CH₃ torsion in 4-bromotoluene: the A–E splitting

The CH₃ group of 4-bromotoluene (SMILES Cc1ccc(Br)cc1) turns about its C–C bond. In cm⁻¹, on 2π-periodic functions,

H = −5.49 d²/dφ² + V, V = 13(1 − cos 6φ)/2.

V was fitted to MP2/def2-TZVP energies along a relaxed scan, and F = 5.49 comes from the reduced moment of inertia; the rounded numbers define H.

H mixes the waves exp(imφ) only within a class of m modulo 6. Let E_A and E_E be the lowest levels for m ≡ 0 and m ≡ 1, and bound δ = E_E − E_A. All claims are about this model, not about experiment.

Bounds, including derived ones and any figure marked "at least", are rounded outwards (lower ones down, upper ones up). Widths and ratios come from the printed numbers.

With c = cos 6φ, V = 6.5 − 6.5c ≥ 0. The positive function exp(bc) has local energy Hψ/ψ = V + 197.64(bc − b²(1 − c²)). At b = 0.0327 that is 6.288666 − 0.037172c + 0.2113345c², least at c = 0.088, so by Barta's inequality both levels are at least 6.287.

In plane waves the diagonal is 5.49m² + 6.5, and m is coupled to m ± 6 by −3.25. For E_E keep the 3 waves m = −5, 1, 7, whose diagonal entries are 143.75, 11.99, 275.51. The lowest eigenvector of this block is about (0.025, 1.000, 0.012), and gives E_E ≤ 11.869845.

Since V ≥ 0 and E_E ≤ 11.9, on the omitted waves H − E_E is at least the diagonal matrix 5.49m² − 11.9, which is 652.39 at m = −11 and 915.91 at m = 13, and larger beyond. Eliminating them (a Schur complement) therefore takes at most Σₘ H_am H_mb/(5.49m² − 11.9) from the block, as a matrix in a and b. The corners lose 3.25²/652.39 = 0.016190 at m = −5 and 3.25²/915.91 = 0.011532 at m = 7. With 11.869832 subtracted from its diagonal, the lowered block has the positive pivots 131.9, 0.04007, 0.0045. So E_E ≥ 11.869832.

Keeping more waves of least |m| in each class gives:

waves | E_A | E_E | δ | width/final δ | time
1 | [6.38, 6.50] | [11.86, 12.00] | [5.36, 5.62] | 0.047 | 2 ms
3 | [6.393164, 6.393172] | [11.869832, 11.869845] | [5.476660, 5.476681] | 3.8×10⁻⁶ | 7 ms
5 | [6.393164, 6.393165] | [11.869832, 11.869833] | [5.476667, 5.476669] | 3.7×10⁻⁷ | 20 ms

Barta's bound misses E_A by 0.11, or 0.020 times δ, and the Schur bound overtakes it with 1 wave. The two levels' brackets separate with 1 wave. For 4-bromotoluene the splitting is 164.18 to 164.19 GHz, 0.998 of the free rotor's value 5.49 cm⁻¹.

Changing one thing at a time:

change | waves | E_A | δ | lower end/5.476667
CD₃ (F = 2.84) | 5 | [6.2937, 6.2938] | [2.814, 2.815] | 0.514
CT₃ (F = 1.96) | 5 | [6.2017, 6.2018] | [1.923, 1.924] | 0.351
coefficient 13 lowered to 11 | 5 | [5.4234, 5.4235] | [5.480, 5.481] | 1.00
coefficient 13 raised to 15 | 5 | [7.3577, 7.3578] | [5.472, 5.473] | 0.999

Second-order perturbation theory in the coupling 3.25 gives 5.49 − (3.25²/5.49)(1/24 + 1/48 − 2/36) = 5.4766392, which is too low by at least 2.7×10⁻⁵.

Gaps and ratios use the printed bounds unless stated. Intermediate decimals and uncertified values are each rounded from full precision. The final splitting is the row with 5 waves.